Density-matrix bounds for S₃⁺ as S1–S2–S3 bends, (9e, 8o)

The model geometry is C2v, with these bond lengths in Å: S1–S2, S2–S3 1.90. Angle: S1–S2–S3 132°. From there the angle S1–S2–S3 is set to θ = 90°, 105°, 120°, 135°, 150°, 165° and 180°. At each point H is the Coulomb Hamiltonian of 9 electrons in the 8 natural orbitals of a ²A₁ CASSCF/def2-SVP solution, with 19 inner orbitals (9 a₁, 1 a₂, 3 b₁, 6 b₂) kept full. The orbitals are instead those of ²B₂ at 90 and 105°. This finite model is defined by its integrals in double precision, and its lower bounds say nothing about the continuum.

Orbitals at 135° (C2v labels; main atomic weights):
1 (a₁): in-plane π(S–S); S2 3p 48%, S1/S3 3p 42%
2 (b₂): σ(S–S); S1/S3 3p 56%, S2 3p 38%
3 (b₂): nonbonding; S1/S3 3p 97%
4 (a₂): nonbonding π; S1/S3 3p 98%
5 (a₁): in-plane π*(S–S); S1/S3 3p 81%, S2 3p 10%
6 (b₁): π*(S–S); S1/S3 3p 67%, S2 3p 32%
7 (a₁): σ*(S–S); S1/S3 3p 52%, S2 3p 24%
8 (b₂): σ*(S–S); S2 3p 43%, S1/S3 3p 41%

E(θ) is H's lowest doublet eigenvalue, in millihartree (mEh) from −1191.783 hartree. The correlation energy will mean its depth below Φ, the high-spin determinant of these orbitals with most weight in that state. How do the lower bounds hold up along this path, and what do they prove about its shape?

Energy bounds are rounded outwards (lower ones down, upper ones up). The gaps and percentages that follow come from the printed numbers.

⟨H⟩ is linear in the one- and two-electron density matrices (the moments), so its minimum under conditions that every state obeys is a lower bound, here certified in interval arithmetic. The minimizing moments are called the optimum. With annihilators a, occupations n = a†a and their total N, ⟨B†B⟩ ≥ 0 for any linear combination B of monomials aa (D), a†a† (Q) or a†a (G). For aaa (T1) or a†aa (T2), the three-electron terms cancel in ⟨B†B + BB†⟩ ≥ 0. With S_z = S = 1/2, the sum rules are ⟨X(N↑ − 5)⟩ = ⟨X(N↓ − 4)⟩ = ⟨XS₊⟩ = 0 for X = 1 or a†a.

Full CI gives the trial state Ψ, which is numerically exact, so the gaps below are the lower bounds' own slack.
θ | state | natural occupations | weight of Φ | correlation energy | E ≤
90° | ²B₂ | 1.98 1.97 1.94 1.83 1.05 0.17 0.03 0.03 | 0.86 | 103 | −108.934
105° | ²B₂ | 1.98 1.97 1.91 1.84 1.06 0.16 0.04 0.03 | 0.86 | 111 | −120.058
120° | ²A₁ | 1.98 1.97 1.91 1.83 1.06 0.17 0.05 0.03 | 0.85 | 117 | −114.271
135° | ²A₁ | 1.98 1.96 1.92 1.85 1.05 0.16 0.06 0.03 | 0.86 | 118 | −117.288
150° | ²A₁ | 1.98 1.96 1.92 1.85 1.04 0.15 0.07 0.03 | 0.86 | 119 | −107.734
165° | ²A₁ | 1.97 1.96 1.92 1.85 1.03 0.15 0.09 0.02 | 0.86 | 121 | −89.619
180° | ²A₁ | 1.97 1.97 1.89 1.85 1.01 0.15 0.13 0.03 | 0.84 | 133 | −65.356

Lower bounds, with each gap as a share of the correlation energy:
θ | DQ | DQG | DQG+T1 | DQG+T1+T2
90° | −720 (593%) | −122.17 (13%) | −115.72 (6.6%) | −110.157 (1.2%)
105° | −779 (594%) | −134.94 (13%) | −128.09 (7.2%) | −121.567 (1.4%)
120° | −827 (609%) | −131.25 (15%) | −123.94 (8.3%) | −116.016 (1.5%)
135° | −860 (629%) | −132.78 (13%) | −126.34 (7.7%) | −118.711 (1.2%)
150° | −881 (650%) | −123.23 (13%) | −116.84 (7.7%) | −109.086 (1.1%)
165° | −894 (665%) | −105.89 (13%) | −99.15 (7.9%) | −91.031 (1.2%)
180° | −922 (644%) | −84.72 (15%) | −76.76 (8.6%) | −67.199 (1.4%)
mean seconds | 0.2 | 0.4 | 0.8 | 6.9

Next is the DQG optimum, uncertified. An eigenvalue is the least value of a condition's mean square over B with coefficients of norm 1 (– if above −10⁻⁵). At 120° and 180° another doublet is so close that the optimum may resemble a mixture of states.
θ | DQG gap | largest difference from Ψ's occupations | T1 eigenvalue | T2 eigenvalue | gap closed by T1
90° | 13.236 | 0.053 | −0.017 | −0.023 | 49%
105° | 14.882 | 0.056 | −0.018 | −0.023 | 46%
120° | 16.979 | 0.13 | −0.017 | −0.021 | 43%
135° | 15.492 | 0.049 | −0.013 | −0.020 | 42%
150° | 15.496 | 0.044 | −0.013 | −0.021 | 41%
165° | 16.271 | 0.048 | −0.016 | −0.025 | 41%
180° | 19.364 | 0.094 | −0.021 | −0.029 | 41%

At 135°, Ψ has the leading weights |22221000⟩ 0.857, |22201200⟩ 0.042, |22112100⟩ 0.032 (digits are occupations of that point's natural orbitals, in order). The DQG optimum violates T1, for example on orbitals 2 [σ(S–S)], 3 [nonbonding], 5 [in-plane π*(S–S)] and 8 [σ*(S–S)]. Take B₁ = a₈↓a₅↓a₃↓ and B₂ = a₈↓a₅↓a₂↓ (braces are anticommutators).
rounded mean of | Ψ | DQG
{B₁†, B₁} = n₃↓n₅↓n₈↓ + (1−n₃↓)(1−n₅↓)(1−n₈↓) = 1 − n₃↓ − n₅↓ − n₈↓ + n₃↓n₅↓ + n₃↓n₈↓ + n₅↓n₈↓ | 0.010 | 0.013
{B₂†, B₂} = n₂↓n₅↓n₈↓ + (1−n₂↓)(1−n₅↓)(1−n₈↓) | 0.006 | 0.001
{B₁†, B₂} = [n₅↓n₈↓ − (1−n₅↓)(1−n₈↓)]a†₃↓a₂↓ = −(1 − n₅↓ − n₈↓)a†₃↓a₂↓ | −0.007 | −0.012
In the last column the cross term's size exceeds the Cauchy–Schwarz limit √(0.013×0.001) = 0.004. For B = B₁ + B₂, ⟨B†B + BB†⟩ = 0.013 + 0.001 − 2×0.012 = −0.010, against 0.002 in Ψ. Alone, this 2×2 block gives E ≥ −132.65, closing 0.8% of the gap.

That optimum also violates T2, for example on orbitals 1 [in-plane π(S–S)], 4 [nonbonding π] and 7 [σ*(S–S)]. Take B₁ = a†₄↑a₇↑a₁↑ and B₂ = a†₄↓a₇↓a₁↑.
rounded mean of | Ψ | DQG
{B₁†, B₁} = n₁↑(1−n₄↑)n₇↑ + (1−n₁↑)n₄↑(1−n₇↑) = n₄↑ − n₁↑n₄↑ + n₁↑n₇↑ − n₄↑n₇↑ | 0.0071 | 0.0033
{B₂†, B₂} = n₁↑(1−n₄↓)n₇↓ + (1−n₁↑)n₄↓(1−n₇↓) | 0.0090 | −0.0009
{B₁†, B₂} = −[n₁↑ + (1−n₁↑)]a†₄↓a†₇↑a₇↓a₄↑ = −a†₄↓a†₇↑a₇↓a₄↑ | −0.0020 | −0.0052
The last column's −0.0009 for B₂ is already impossible, and the cross term makes it worse. For B = B₁ + B₂, ⟨B†B + BB†⟩ = 0.0033 − 0.0009 − 2×0.0052 = −0.0080, against 0.0121 in Ψ. Alone, this 2×2 block gives E ≥ −132.76, closing 0.1% of the gap.

At 180°, where the DQG gap is largest in mEh, Ψ has the leading weights |22221000⟩ 0.842, |22201200⟩ 0.039, |22111110⟩ 0.032. The DQG optimum violates T1, for example on orbitals 2 [σ(S–S)] and 5, 8 [σ*(S–S)]. For B = a₈↑a₅↑a₂↑, {B†, B} = n₂↑n₅↑n₈↑ + (1−n₂↑)(1−n₅↑)(1−n₈↑) = 1 − n₂↑ − n₅↑ − n₈↑ + n₂↑n₅↑ + n₂↑n₈↑ + n₅↑n₈↑ has the mean 0.002 in Ψ, but −0.010 in that optimum. Alone, this inequality gives E ≥ −84.48, closing 1.2% of the gap.

That optimum also violates T2, for example on orbitals 4 [nonbonding π] and 6, 7 [π*(S–S)]. Take B₁ = a†₇↓a₆↓a₄↓ and B₂ = a†₇↑a₆↓a₄↑.
rounded mean of | Ψ | DQG
{B₁†, B₁} = n₄↓n₆↓(1−n₇↓) + (1−n₄↓)(1−n₆↓)n₇↓ = n₇↓ + n₄↓n₆↓ − n₄↓n₇↓ − n₆↓n₇↓ | 0.006 | −0.002
{B₂†, B₂} = n₄↑n₆↓(1−n₇↑) + (1−n₄↑)(1−n₆↓)n₇↑ | 0.016 | −0.003
{B₁†, B₂} = −[n₆↓ + (1−n₆↓)]a†₄↓a†₇↑a₇↓a₄↑ = −a†₄↓a†₇↑a₇↓a₄↑ | −0.005 | −0.011
The last column's −0.003 for B₂ is already impossible, and the cross term makes it worse. For B = B₁ + B₂, ⟨B†B + BB†⟩ = −0.002 − 0.003 − 2×0.011 = −0.027, against 0.012 in Ψ. Alone, this 2×2 block gives E ≥ −84.57, closing 0.8% of the gap.

One point's lower bound and another's upper bound enclose E(180°) − E(105°), which the trial energies put at 54.702.
conditions | at least | at most | width over that
DQG | −84.72 − (−120.058) = 35.338 | −65.356 − (−134.94) = 69.584 | 63%
DQG+T1 | −76.76 − (−120.058) = 43.298 | −65.356 − (−128.09) = 62.734 | 36%
DQG+T1+T2 | −67.199 − (−120.058) = 52.859 | −65.356 − (−121.567) = 56.211 | 6.1%
DQG+T1+T2 proves that 105° is the lowest of these points in this orbital space, whereas DQG+T1 cannot rule out 120° or 135°. That order need not hold for the real molecule.